Three electrons in a quartic double well, in one dimension

Three electrons (ħ = m = 1) move in the continuum on the whole line, in the potential v(x) = 0.25x⁴ − 0.5x² + 0.1x. They have the softened Coulomb repulsion w(r) = 2/√(r² + 1). E is the lowest doublet, and E′ the lowest quartet.

Bounds, including those on v, orbital energies and Onsager's cost, are rounded outwards (lower ones down, upper ones up); a tiny safety margin can shift even round values. Tabulated gaps and the percentage recovered come from the printed numbers.

Cutting the line at ±4 with Neumann conditions can only lower E, and v ≥ 55.599 outside. With one, two or three electrons out there, their repulsion dropped and the rest bounded as below, the energy is at least 1.684 + 55.599 = 57.283, 0.138 + 2 × 55.599 = 111.336 or 3 × 55.599 = 166.797. So a lower bound for |x| < 4 holds on the whole line, up to 57.283.

Inside the cuts, orbitals 1 to 5 have energies of at least 0.138, 0.875, 2.127, 3.590, 5.244. Dropping w gives E ≥ 2 × 0.138 + 0.875 = 1.151.

Onsager: w is positive definite, so the three electrons with countercharges 0.9, 1 and 1 at −1.25, −0.25 and 1.25 have energy ≥ 0, self-terms included. In place of their repulsion, v gains 0.9w(|x + 1.25|) + w(|x + 0.25|) + w(|x − 1.25|), at a cost of ½(3 + 0.9² + 1² + 1²)w(0) + 0.9w(1) + w(1.5) + 0.9w(2.5) ≤ 8.861. The new levels inside the cuts give E ≥ 2 × 4.220 + 4.701 − 8.861 = 4.280, recovering 83% of w's effect (about 3.76).

A preliminary trial state gives E ≤ 4.92. Bazley's inequality w ≥ P[P(w + c)⁻¹P]⁻¹P − c holds for any projection P and shift c > 0. If P keeps the orbital products with energy under the cutoff 4.92 + 3c, all others stay at or above 4.92, and a finite matrix gives the bound. Projected singly, the pairs in the orbitals (1,1,2), even or odd under exchange, would trade means for harmonic means:
pair | number | ⟨w⟩ | 1/⟨1/(w + 0.05)⟩ − 0.05
(1,1) even | 1 | 1.509 | 1.392
(1,2) odd | 1.5 | 1.347 − 0.277 ≈ 1.070 | 0.993
(1,2) even | 0.5 | 1.347 + 0.277 ≈ 1.624 | 1.538
First order is about 1.151 + 1.509 + 1.5 × 1.070 + 0.5 × 1.624 ≈ 5.077. The cutoff 5.07 keeps ten doublets and gives 4.893. The best trial state's main configurations in the first eight orbitals have these uncertified weights.
orbitals | energy | in that matrix's lowest state | in the best trial state
(1,1,2) | 2 × 0.138 + 0.875 = 1.151 | 0.9317 | 0.9296
(1,2,3) | 0.138 + 0.875 + 2.127 = 3.140 | 0.0534 | 0.0538
(1,1,4) | 2 × 0.138 + 3.590 = 3.866 | 0.0115 | 0.0117
(1,1,3) | 2 × 0.138 + 2.127 = 2.403 | 0.0031 | 0.0031
(2,3,3) | 0.875 + 2 × 2.127 = 5.129 | left out | 0.0006
(1,2,5) | 0.138 + 0.875 + 5.244 = 6.257 | left out | 0.0003
(1,3,4) | 0.138 + 2.127 + 3.590 = 5.855 | left out | 0.0002
all others | – | 0.0003 | 0.0007

Rayleigh–Ritz with walls at ±4 gives upper bounds, and gaps are relative to w's effect, 3.76.
c | cutoff | Neumann states | lower | upper | gap | time
0.05 | 5.07 | 10 | 4.893 | 4.923 | 0.80% | 30 ms
1 | 7.92 | 25 | 4.9140 | 4.9169 | 0.077% | 30 ms
3 | 13.92 | 78 | 4.91562 | 4.91573 | 0.0029% | 30 ms
7 | 25.92 | 293 | 4.9156896 | 4.9156951 | 0.00015% | 90 ms
At the fixed cutoff 13.92, c = 0.15 gives 4.915410, c = 1.5 gives 4.915568, c = 3 gives 4.915622 and c = 3.3 gives only the omitted states' 13.92 − 3 × 3.3 = 4.02. Altogether 4.9156896 ≤ E ≤ 4.9156951. Even without w, the enclosures of the orbital energies would leave a gap of 3.2×10⁻⁶.

The same method encloses the other state.
state | bound without w (inside the cuts) | main orbitals and weight | lower | upper | minus E
lowest quartet | 3.140 | (1,2,3), 98% | 6.3932066 | 6.3932108 | [1.4775115, 1.4775212]

Other repulsions give:
w | E | E′ − E
0.2/√(r² + 1) | [1.54244, 1.54245] | [1.93021, 1.93023]
0.5/√(r² + 1) | [2.12249, 2.12250] | [1.84519, 1.84521]
1/√(r² + 1) | [3.07281, 3.07283] | [1.71240, 1.71243]
3/√(r² + 1) | [6.68978, 6.68980] | [1.27730, 1.27733]